Three-index conditions on a few orbitals: HSC⁺ with S–H at 2.8 Å, (6e, 6o)

The model geometry is Cs, with these bond lengths in Å: C–S 1.60; S–H 1.42. Angle: H–S–C 69°. From there S–H is set to 2.8 Å, the pieces moving rigidly. H is the Coulomb Hamiltonian of 6 electrons in the 6 natural orbitals of a ¹A′ CASSCF/def2-SVP solution, with 8 inner orbitals (7 a′, 1 a″) kept full. This finite model is defined by its integrals in double precision, and its lower bounds say nothing about the continuum.

Orbitals (Cs labels; main atomic weights):
1 (a″): π(C–S); S 3p 61%, C 2p 38%
2 (a′): in-plane π(C–S); S 3p 59%, C 2p 36%
3 (a′): nonbonding; H 1s 43%, C 2p 30%
4 (a′): nonbonding; H 1s 55%, C 2p 23%
5 (a″): π*(C–S); C 2p 61%, S 3p 38%
6 (a′): in-plane π*(C–S); C 2p 61%, S 3p 37%

The determinant Φ with occupations |222000⟩ lies at −435.0872 hartree. E is H's lowest singlet eigenvalue, in millihartree (mEh) from there, and −E will be called the correlation energy. On which orbitals must T1 and T2′ be imposed to mend the DQG lower bound?

Energy bounds are rounded outwards (lower ones down, upper ones up). The gaps and percentages that follow come from the printed numbers.

⟨H⟩ is linear in the one- and two-electron density matrices (the moments), so its minimum under conditions that every state obeys is a lower bound, here certified in interval arithmetic. The minimizing moments are called the optimum. With annihilators a, occupations n = a†a and their total N, ⟨B†B⟩ ≥ 0 for any linear combination B of monomials aa (D), a†a† (Q) or a†a (G). For aaa (T1) or a†aa (T2), the three-electron terms cancel in ⟨B†B + BB†⟩ ≥ 0. T2′ is ⟨B†B + CC†⟩ ≥ 0, where C is of type a†aa and B adds single annihilators to it. The moments are spin-invariant, and obey the sum rules ⟨X(N − 6)⟩ = ⟨XS_z⟩ = 0 for X = 1 or a†a.

Full CI (95 ¹A′ functions) gives a state Ψ with the leading weights |222000⟩ 0.570, |220200⟩ 0.266, |121110⟩ 0.027, |211101⟩ 0.021, |022020⟩ 0.020, |202002⟩ 0.019 and occupations 1.861, 1.855, 1.332, 0.675, 0.141, 0.136. With such a weight, Φ may lie well above the Hartree–Fock determinant, which would make relative gaps look smaller. Ψ proves E ≤ −254.15 and is numerically exact, so a lower bound's gap to that is its own slack. DQG gives E ≥ −272.31 in 0.04 s, a gap of 18.16 mEh, or 7.1% of the correlation energy.

Restricted to k orbitals, T1 and T2′ are matrices with one row for each operator, or k(2k² − k + 1) spin-adapted rows. The DQG optimum, with (uncertified) occupations 1.824, 1.804, 1.365, 0.678, 0.164, 0.164, violates them by over 10⁻⁵ on 5 of the 15 pairs, 17 of the 20 triples and 15 of the 15 quadruples of orbitals. An eigenvalue is the least value of a condition's mean square over B with coefficients of norm 1. Each line below adds the conditions on one of the most violated sets to DQG, or on all sets of a size at once, as separate matrices.
orbitals | rows | lowest eigenvalue | E ≥ | DQG gap closed
{1,6} | 14 | −0.014 | −272.07 | 1.3%
{2,5} | 14 | −0.0094 | −272.18 | 0.7%
{2,3,4} | 48 | −0.039 | −270.49 | 10%
{3,4,6} | 48 | −0.022 | −271.03 | 7.0%
{1,5,6} | 48 | −0.018 | −271.52 | 4.4%
{2,3,4,6} | 116 | −0.051 | −267.79 | 25%
{1,2,3,4} | 116 | −0.042 | −269.55 | 15%
{2,3,4,5} | 116 | −0.041 | −269.75 | 14%
{1,3,4,5} | 116 | −0.040 | −269.15 | 17%
all pairs | 210 | – | −271.77 | 3.0%
all triples | 960 | – | −268.96 | 18%
all quadruples | 1740 | – | −263.73 | 47%

Now grow the best of those quadruples, 2 [in-plane π(C–S)], 3, 4 [nonbonding] and 6 [in-plane π*(C–S)], by adding each time the orbital that exposes the lowest eigenvalue. The DQG optimum violates T1 on the set. Take B₁ = a₄↓a₄↑a₂↑ and B₂ = a₆↓a₄↑a₃↑ (braces are anticommutators).
rounded mean of | Ψ | DQG
{B₁†, B₁} = n₂↑n₄↑n₄↓ + (1−n₂↑)(1−n₄↑)(1−n₄↓) = 1 − n₂↑ − n₄↑ − n₄↓ + n₂↑n₄↑ + n₂↑n₄↓ + n₄↑n₄↓ | 0.317 | 0.303
{B₂†, B₂} = n₃↑n₄↑n₆↓ + (1−n₃↑)(1−n₄↑)(1−n₆↓) | 0.027 | 0.001
{B₁†, B₂} = [n₄↑ + (1−n₄↑)]a†₂↑a†₄↓a₆↓a₃↑ = a†₂↑a†₄↓a₆↓a₃↑ | 0.059 | 0.065
In the last column the cross term's size exceeds the Cauchy–Schwarz limit √(0.303×0.001) = 0.017. For B = B₁ − 3B₂, ⟨B†B + BB†⟩ = 0.303 + 9×0.001 − 6×0.065 = −0.078, against 0.206 in Ψ.
The DQG optimum violates T2′ on the set. Take B₁ = a†₄↓a₆↑a₃↑ and B₂ = a†₆↓a₆↑a₂↑.
rounded mean of | Ψ | DQG
{B₁†, B₁} = n₃↑(1−n₄↓)n₆↑ + (1−n₃↑)n₄↓(1−n₆↑) = n₄↓ − n₃↑n₄↓ + n₃↑n₆↑ − n₄↓n₆↑ | 0.326 | 0.305
{B₂†, B₂} = n₂↑n₆↑(1−n₆↓) + (1−n₂↑)(1−n₆↑)n₆↓ | 0.023 | 0.005
{B₁†, B₂} = −[n₆↑ + (1−n₆↑)]a†₃↑a†₆↓a₄↓a₂↑ = −a†₃↑a†₆↓a₄↓a₂↑ | −0.059 | −0.065
In the last column the cross term's size exceeds the Cauchy–Schwarz limit √(0.305×0.005) = 0.039. For B = B₁ + 4B₂, ⟨B†B + BB†⟩ = 0.305 + 16×0.005 − 8×0.065 = −0.135, against 0.222 in Ψ. With 116 rows on {2,3,4,6} (0.09 s), E ≥ −267.79: 25% of the DQG gap is closed.

Adding orbital 1 or 5 would expose an eigenvalue of −0.021 or −0.016, so 1 [π(C–S)] is next. The previous optimum violates T1 on the enlarged set. Take B₁ = a₃↓a₃↑a₁↑, B₂ = a₄↓a₄↑a₁↑, B₃ = a₄↑a₃↓a₁↑ and B₄ = a₄↓a₃↑a₁↑.
rounded mean of | Ψ | optimum
{B₁†, B₁} = n₁↑n₃↑n₃↓ + (1−n₁↑)(1−n₃↑)(1−n₃↓) = 1 − n₁↑ − n₃↑ − n₃↓ + n₁↑n₃↑ + n₁↑n₃↓ + n₃↑n₃↓ | 0.6230 | 0.6500
{B₂†, B₂} = n₁↑n₄↑n₄↓ + (1−n₁↑)(1−n₄↑)(1−n₄↓) | 0.3201 | 0.3130
{B₃†, B₃} = n₁↑n₃↓n₄↑ + (1−n₁↑)(1−n₃↓)(1−n₄↑) | 0.0173 | 0.0228
{B₄†, B₄} = n₁↑n₃↑n₄↓ + (1−n₁↑)(1−n₃↑)(1−n₄↓) | 0.0113 | 0.0156
{B₁†, B₂} = [n₁↑ + (1−n₁↑)]a†₃↑a†₃↓a₄↓a₄↑ = a†₃↑a†₃↓a₄↓a₄↑ | −0.4360 | −0.4334
{B₁†, B₃} = −[n₁↑n₃↓ − (1−n₁↑)(1−n₃↓)]a†₃↑a₄↑ = (1 − n₁↑ − n₃↓)a†₃↑a₄↑ | 0.0119 | −0.0073
{B₁†, B₄} = [n₁↑n₃↑ − (1−n₁↑)(1−n₃↑)]a†₃↓a₄↓ = −(1 − n₁↑ − n₃↑)a†₃↓a₄↓ | −0.0095 | 0.0031
{B₂†, B₃} = −[n₁↑n₄↑ − (1−n₁↑)(1−n₄↑)]a†₄↓a₃↓ = (1 − n₁↑ − n₄↑)a†₄↓a₃↓ | −0.0136 | −0.0145
{B₂†, B₄} = [n₁↑n₄↓ − (1−n₁↑)(1−n₄↓)]a†₄↑a₃↑ = −(1 − n₁↑ − n₄↓)a†₄↑a₃↑ | 0.0111 | 0.0187
{B₃†, B₄} = [n₁↑ + (1−n₁↑)]a†₃↓a†₄↑a₄↓a₃↑ = a†₃↓a†₄↑a₄↓a₃↑ | 0.0064 | 0.0016
For B = 2B₁ + 3B₂ + 2B₃ − 3B₄, the last column gives ⟨B†B + BB†⟩ = 4×0.6500 + 9×0.3130 + 4×0.0228 + 9×0.0156 − 12×0.4334 − 8×0.0073 − 12×0.0031 − 12×0.0145 − 18×0.0187 − 12×0.0016 = −0.1776, against 0.0812 in Ψ.
The previous optimum violates T2′ on the enlarged set. Take B₁ = a†₄↓a₃↑a₁↑, B₂ = a†₃↓a₄↑a₁↑, B₃ = a†₂↓a₂↑a₁↑ and B₄ = a†₃↓a₃↑a₁↑.
rounded mean of | Ψ | optimum
{B₁†, B₁} = n₁↑n₃↑(1−n₄↓) + (1−n₁↑)(1−n₃↑)n₄↓ = n₄↓ + n₁↑n₃↑ − n₁↑n₄↓ − n₃↑n₄↓ | 0.6280 | 0.6475
{B₂†, B₂} = n₁↑(1−n₃↓)n₄↑ + (1−n₁↑)n₃↓(1−n₄↑) | 0.3268 | 0.3144
{B₃†, B₃} = n₁↑n₂↑(1−n₂↓) + (1−n₁↑)(1−n₂↑)n₂↓ | 0.0176 | 0.0190
{B₄†, B₄} = n₁↑n₃↑(1−n₃↓) + (1−n₁↑)(1−n₃↑)n₃↓ | 0.0162 | 0.0131
{B₁†, B₂} = −[n₁↑ + (1−n₁↑)]a†₃↑a†₃↓a₄↓a₄↑ = −a†₃↑a†₃↓a₄↓a₄↑ | 0.4360 | 0.4334
{B₁†, B₃} = [n₁↑ + (1−n₁↑)]a†₂↓a†₃↑a₄↓a₂↑ = a†₂↓a†₃↑a₄↓a₂↑ | −0.0009 | −0.0001
{B₁†, B₄} = −[n₁↑n₃↑ − (1−n₁↑)(1−n₃↑)]a†₃↓a₄↓ = (1 − n₁↑ − n₃↑)a†₃↓a₄↓ | 0.0095 | −0.0031
{B₂†, B₃} = [n₁↑ + (1−n₁↑)]a†₂↓a†₄↑a₃↓a₂↑ = a†₂↓a†₄↑a₃↓a₂↑ | −0.0009 | −0.0001
{B₂†, B₄} = [n₁↑(1−n₃↓) − (1−n₁↑)n₃↓]a†₄↑a₃↑ = (n₁↑ − n₃↓)a†₄↑a₃↑ | 0.0087 | 0.0125
{B₃†, B₄} = [n₁↑ + (1−n₁↑)]a†₂↑a†₃↓a₃↑a₂↓ = a†₂↑a†₃↓a₃↑a₂↓ | −0.0110 | −0.0144
For B = 2B₁ − 3B₂ + 4B₃ + 6B₄, the last column gives ⟨B†B + BB†⟩ = 4×0.6475 + 9×0.3144 + 16×0.0190 + 36×0.0131 − 12×0.4334 − 16×0.0001 − 24×0.0031 + 24×0.0001 − 36×0.0125 − 48×0.0144 = −0.2204, against 0.4800 in Ψ. With 230 rows on {1,2,3,4,6} (0.2 s), E ≥ −265.92: 35% of the DQG gap is closed.

Orbital 5 [π*(C–S)] comes last. The previous optimum violates T1 on the enlarged set. Take B₁ = a₄↑a₁↓a₁↑ and B₂ = a₅↑a₃↓a₁↑.
rounded mean of | Ψ | optimum
{B₁†, B₁} = n₁↑n₁↓n₄↑ + (1−n₁↑)(1−n₁↓)(1−n₄↑) = 1 − n₁↑ − n₁↓ − n₄↑ + n₁↑n₁↓ + n₁↑n₄↑ + n₁↓n₄↑ | 0.318 | 0.324
{B₂†, B₂} = n₁↑n₃↓n₅↑ + (1−n₁↑)(1−n₃↓)(1−n₅↑) | 0.023 | 0.007
{B₁†, B₂} = [n₁↑ + (1−n₁↑)]a†₁↓a†₄↑a₅↑a₃↓ = a†₁↓a†₄↑a₅↑a₃↓ | 0.069 | 0.075
In the last column the cross term's size exceeds the Cauchy–Schwarz limit √(0.324×0.007) = 0.048. For B = B₁ − 3B₂, ⟨B†B + BB†⟩ = 0.324 + 9×0.007 − 6×0.075 = −0.063, against 0.111 in Ψ.
The previous optimum violates T2′ on the enlarged set. Take B₁ = a†₄↓a₅↑a₃↑ and B₂ = a†₅↓a₅↑a₁↑.
rounded mean of | Ψ | optimum
{B₁†, B₁} = n₃↑(1−n₄↓)n₅↑ + (1−n₃↑)n₄↓(1−n₅↑) = n₄↓ − n₃↑n₄↓ + n₃↑n₅↑ − n₄↓n₅↑ | 0.326 | 0.325
{B₂†, B₂} = n₁↑n₅↑(1−n₅↓) + (1−n₁↑)(1−n₅↑)n₅↓ | 0.025 | 0.008
{B₁†, B₂} = −[n₅↑ + (1−n₅↑)]a†₃↑a†₅↓a₄↓a₁↑ = −a†₃↑a†₅↓a₄↓a₁↑ | −0.069 | −0.075
In the last column the cross term's size exceeds the Cauchy–Schwarz limit √(0.325×0.008) = 0.051. For B = B₁ + 4B₂, ⟨B†B + BB†⟩ = 0.325 + 16×0.008 − 8×0.075 = −0.147, against 0.174 in Ψ. With 402 rows on {1,2,3,4,5,6} (0.4 s), E ≥ −257.52: 81% of the DQG gap is closed, and 3.37 mEh (1.3% of the correlation energy) is left.

Leaving one orbital out loses part of the full gain, from DQG to T1 and T2′ on all orbitals:
orbital | occupation in Ψ | E ≥ | share of the full gain lost
1 [π(C–S)] | 1.861 | −265.41 | 53%
2 [in-plane π(C–S)] | 1.855 | −266.33 | 60%
3 [nonbonding] | 1.332 | −268.39 | 73%
4 [nonbonding] | 0.675 | −268.79 | 76%
5 [π*(C–S)] | 0.141 | −265.92 | 57%
6 [in-plane π*(C–S)] | 0.136 | −265.50 | 54%